A parabolic quantum dot with Rashba coupling in a magnetic field

An electron in the continuum plane has H = ½π² + 2r² + ½(σ_xπ_y − σ_yπ_x) + σ_z, with π = p + 1.5(−y, x) for a field B = 3, Pauli matrices σ and ħ = m = e = 1. Enclose E, the lowest level with J = L_z + σ_z/2 = 3/2.

Bounds, including intermediate ones, are rounded outwards (lower ones down, upper ones up). Relative gaps and percentages come from the printed numbers.

The Fock–Darwin frequencies are Ω = √(4 + 2.25) = 2.5 and Ω ± B/2 = 4 and 1. With n₊ and n₋ circular quanta, L_z = n₊ − n₋ and the energy is 2.5 + 4n₊ + n₋ + σ_z. The coupling raises n₊ while turning ↑ to ↓, with the squared element (0.5·4)²(n₊ + 1)/2.5 = 1.6(n₊ + 1), and raises n₋ while turning ↓ to ↑, with 0.1(n₋ + 1). The sector is a chain with energies aᵢ and bonds bᵢ from i to i + 1:
i | n₊, n₋, spin | aᵢ | bᵢ²
0 | 1, 0, ↑ | 7.5 | 3.2
1 | 2, 0, ↓ | 9.5 | 0.1
2 | 2, 1, ↑ | 12.5 | 4.8
3 | 3, 1, ↓ | 14.5 | 0.2
4 | 3, 2, ↑ | 17.5 | 6.4
5 | 4, 2, ↓ | 19.5 | 0.3
6 | 4, 3, ↑ | 22.5 | 8

Read as a gauge field, the coupling costs 0.25, and the diamagnetic inequality gives H ≥ 2 − 0.25 − 1 = 0.75. Completing a square on each mode instead leaves 2.5 + 1 − 0.4 for ↑ and 2.5 − 1 − 0.1 for ↓, so H ≥ 1.4.

Cutting the chain gives upper bounds. For lower bounds, Cauchy–Schwarz trades each bond b of the tail for shifts −w and −b²/w of its two sites. If the tail then stays above ε, there are at most as many levels below ε as negative pivots dᵢ = aᵢ − ε − bᵢ²/dᵢ₊₁.

Keep 3 sites, with w alternating between 0.6 and 0.02 from b₂ on. Site 3 becomes 14.5 − 0.02 − 4.8/0.6 ≥ 6.48000, and site 4 becomes 17.5 − 0.6 − 0.2/0.02 ≥ 6.90000. Every two sites these rise by 2.3 and 0. At ε = 6.44590:
  d₂ = 6.0541 − 0.6 ≈ 5.4541
  d₁ = 3.0541 − 0.1/5.4541 ≈ 3.035765169
  d₀ = 1.0541 − 3.2/3.035765169 ≈ 0.000000021
With no negative pivots, E ≥ 6.44590. The plain cut at ε = 6.44637 has
  d₂ = 6.05363
  d₁ = 3.05363 − 0.1/6.0536 ≈ 3.037111
  d₀ = 1.05363 − 3.2/3.037111 ≈ −0.0000029
With one negative pivot, E ≤ 6.44637.

Keep 5 sites, with w alternating between 0.5 and 0.02 from b₄ on. Site 5 becomes 19.5 − 0.02 − 6.4/0.5 ≥ 6.680000000, and site 6 becomes 22.5 − 0.5 − 0.3/0.02 ≥ 7.000000000. Every two sites these rise by 1.8 and 0. At ε = 6.445902286:
  d₄ = 11.054097714 − 0.5 ≈ 10.5541
  d₃ = 8.054097714 − 0.2/10.5541 ≈ 8.0351477
  d₂ = 6.054097714 − 4.8/8.0351477 ≈ 5.45672226
  d₁ = 3.054097714 − 0.1/5.45672226 ≈ 3.0357716942
  d₀ = 1.054097714 − 3.2/3.0357716942 ≈ 0.0000000010
With no negative pivots, E ≥ 6.445902286. The plain cut at ε = 6.445902342 has
  d₄ = 11.054097658
  d₃ = 8.054097658 − 0.2/11.0541 ≈ 8.0360048
  d₂ = 6.054097658 − 4.8/8.0360048 ≈ 5.45678592
  d₁ = 3.054097658 − 0.1/5.45678592 ≈ 3.03577185203
  d₀ = 1.054097658 − 3.2/3.03577185203 ≈ −0.00000000018
With one negative pivot, E ≤ 6.445902342.

In exact arithmetic, with gaps relative to the oscillator energy 2.5:
sites | first w | lower | upper | relative gap | seconds
1 | 1.1 | 6.3 | 7.6 | 0.52 | 0.04
2 | 0.02 | 6.4454 | 6.4507 | 0.0021 | 0.04
3 | 0.6 | 6.44590 | 6.44637 | 1.9e-4 | 0.04
4 | 0.02 | 6.4459022 | 6.4459036 | 5.6e-7 | 0.05
5 | 0.5 | 6.445902286 | 6.445902342 | 2.2e-8 | 0.04

The eigenstate's weights on sites 0 to 4 are about 0.74158, 0.25749, 8.6e-4, 6.4e-5 and 1.2e-7 (uncertified). They give ⟨σ_z⟩ ≈ 0.485. Second-order perturbation theory from site 0 gives 7.5 − 3.2/2 ≈ 5.900, which is below the best lower bound by 22% of 2.5.

The lowest level at six values of J:
J | without the coupling | lower | upper
3/2 | 7.5 | 6.44590 | 6.44591
1/2 | 3.5 | 2.88387 | 2.88388
−1/2 | 1.5 | 1.46320 | 1.46321
−3/2 | 2.5 | 2.42739 | 2.42740
−5/2 | 3.5 | 3.39251 | 3.39252
−7/2 | 4.5 | 4.35847 | 4.35848
Of these, J = −1/2 is the lowest. Any other J has n₊ ≥ 2 or n₋ ≥ 4, so its quanta carry at least 4. Completing squares with a share 0.15 of that energy absorbs the coupling, and leaves at least 2.5 + 0.85·4 + min(1 − 0.4/0.15, −1 − 0.1/0.15) ≥ 4.233, so J = −1/2 is the ground state.